An entropy bound for a polygonal well

A particle in the plane has H = −∇² + N² (ħ²/2m = 1), where N = max[|−3x − y|, |2x − 2y|]. Enclose its lowest energy E₀.

Bounds are rounded outwards (lower ones down, upper ones up). Percentage gaps come from the rounded numbers as printed.

Cut the polygon N ≤ 1 into triangles from the origin, which come in opposite pairs. Half of the polygon's sides are
  −3x − y = 1 from (−3/8, 1/8) to (−1/8, −5/8): area 1/8, |∇N|² = 10
  2x − 2y = 1 from (−1/8, −5/8) to (3/8, −1/8): area 1/8, |∇N|² = 8
So its area is A = 2(1/8 + 1/8) = 1/2, and |∇N|² has the mean μ = 2(5/4 + 1)/(1/2) = 9.

The logarithmic Sobolev inequality and Gibbs's principle give βE₀ ≥ 2 + ln(πβ/Z) for every β > 0, where Z = ∫exp(−βN²) = A/β. The best β makes the right side 2. The logarithmic Sobolev bound is E₀ ≥ 2√(π/A) = 2√(2π) = 2√2·√π > 5.01.

A maximum exceeds an average, so N² ≥ (1/2)(−3x − y)² + (1/2)(2x − 2y)² = 13x²/2 − xy + 5y²/2. With that oscillator's matrix M, E₀ ≥ √(tr M + 2√det M) = √(9 + 2√16) = √17 > 4.12, which is worse.

The state exp(−aN²/2) has the energy μa + 1/a. The best width of the trial state gives E₀ ≤ 2√μ = 2√9 = 6.

So 5.01 ≤ E₀ ≤ 6.00, a gap of 17% of the upper bound. A grid gives about 5.22 (uncertified).